The mixture A₄B₂C in a one-dimensional trap, with contact forces

Four bosons A of mass 4, two bosons B of mass 1 and one particle C of mass 6 move in ℝ, each with p²/2m + ½mx² (ħ = ω = 1). A pair at distance r has V = −0.2δ(r) for AA, V = 0.4δ(r) for AB, V = −0.1δ(r) for AC, V = −0.2δ(r) for BB and V = −0.1δ(r) for BC. E is the ground-state energy.

Bounds, including those on the pairs' levels, are rounded outwards (lower ones down, upper ones up). The gap and percentages come from the printed numbers.

The total mass is 16 + 2 + 6 = 24. Post's identity makes H − 1/2 a sum of pair terms ½wp² + ½kr² + V, with k = mm′/24 and w = (m + m′)²/(24mm′). For gδ(r) the lowest level is η√(wk), where 2Γ(¾ − η/2)/Γ(¼ − η/2) = −γ and γ = g/(w³k)^¼.
pair | number | k | w | √(wk) | γ | η | level ≥
AA | 6 | 2/3 | 1/6 | 0.33333 | −0.84853 | −0.17284 | −0.0577
AB | 8 | 1/6 | 25/96 | 0.20833 | 1.7173 | 1.04175 | 0.2170
AC | 4 | 1 | 25/144 | 0.416667 | −0.371806 | 0.256798 | 0.1069
BB | 1 | 1/24 | 1/6 | 0.08333 | −1.69706 | −1.3640 | −0.1137
BC | 2 | 1/4 | 49/144 | 0.29167 | −0.317424 | 0.29686 | 0.0865
So E ≥ 0.5 − 6 × 0.0577 + 8 × 0.2170 + 4 × 0.1069 − 0.1137 + 2 × 0.0865 = 2.3767.

The internal kinetic energy of A₄ and B₂ can be reshared, since any normalized mix of pᵢ − P/N, pⱼ − P′/N′ and two species' relative momentum is conjugate to r, with P and P′ their total momenta. A share s from N bosons of total mass M gives like pairs w = 4s/M, and n unlike pairs √w = Σ√(s(N − 1)²/Mn) + √((M + M′)²/24MM′n). A gives 0.807 (was 2/3) to AA, 0.042 (was 1/12) to AB and 0.151 (was 1/4) to AC; B gives 0.573 (was 2/3) to AB, 0.217 (was 1/12) to BB and 0.21 (was 1/4) to BC (50 ms to optimize).
pair | w, rounded down | √(wk) | γ | η | level ≥
AA | 0.807 × 1/4 ≥ 0.20175 | 0.3667 | −0.73526 | −0.0570 | −0.0210
AB | [√(0.042 × 9/128) + √(0.573 × 1/16) + √(27/512)]² ≥ 0.22394 | 0.1932 | 1.923 | 1.0731 | 0.2073
AC | [√(0.151 × 9/64) + √(121/2304)]² ≥ 0.14054 | 0.3749 | −0.4357 | 0.2076 | 0.0778
BB | 0.217 × 2 ≥ 0.43400 | 0.1345 | −0.82788 | −0.1510 | −0.0204
BC | [√(0.21 × 1/4) + √(1/9)]² ≥ 0.31636 | 0.2812 | −0.3353 | 0.2839 | 0.0798
Now E ≥ 0.5 − 6 × 0.0210 + 8 × 0.2073 + 4 × 0.0778 − 0.0204 + 2 × 0.0798 = 2.4828.

From above take exp(−½Σar²), with a = 1.1 for AA, 0.061 for AB, 1.3 for AC, 0.086 for BB and 0.26 for BC. A pair has ⟨r²⟩ = (1/2)R and ⟨δ⟩ = 1/√(πR), where R is its resistance in a network of conductances a. Modes within A have stiffness 4 × 1.1 + 2 × 0.061 + 1 × 1.3 = 5.822 and within B have stiffness 4 × 0.061 + 2 × 0.086 + 1 × 0.26 = 0.676. Energies are rounded up.
pair | R | (1/4)a(1/m + 1/m′) | (1/4)kR | ⟨V⟩ | all such pairs
AA | 2/5.822 ≈ 0.3435 | 0.1375 | 0.0573 | −0.1925 | 0.0138
AB | (3/4)/5.822 + (1/2)/0.676 + 1/0.9607 ≈ 1.909 | 0.0191 | 0.0796 | 0.1634 | 2.0968
AC | (3/4)/5.822 + 1/5.452 ≈ 0.3122 | 0.1355 | 0.0781 | −0.1009 | 0.4508
BB | 2/0.676 ≈ 2.9586 | 0.0430 | 0.0309 | −0.0656 | 0.0083
BC | (1/2)/0.676 + 1/0.9661 ≈ 1.775 | 0.0759 | 0.1110 | −0.0423 | 0.2892
With the centre of mass, E ≤ 3.3589.

So 2.4828 ≤ E ≤ 3.3589. The gap 0.8761 is 29% of the trial state's Σ|⟨V⟩| = 3.02, and resharing closed 11% of Post's. Gaussians of the unrounded widths overshoot the reshared levels by totals of 0.1957 for AA, 0.5202 for AB, 0.0477 for AC, 0.0224 for BB and 0.0669 for BC, leaving 0.0232 for the trial state's extra kinetic energy and rounding. Attraction wins, as E is below the free 3.5.

Changing only AB gives:
V for AB | A's share to AB | Post | reshared | upper
−0.4δ(r) | 0.261 | −1.693 | −1.276 | −0.241
0.2δ(r) | 0.026 | 2.063 | 2.196 | 2.664
0.8δ(r) | 0.071 | 2.674 | 2.762 | 4.549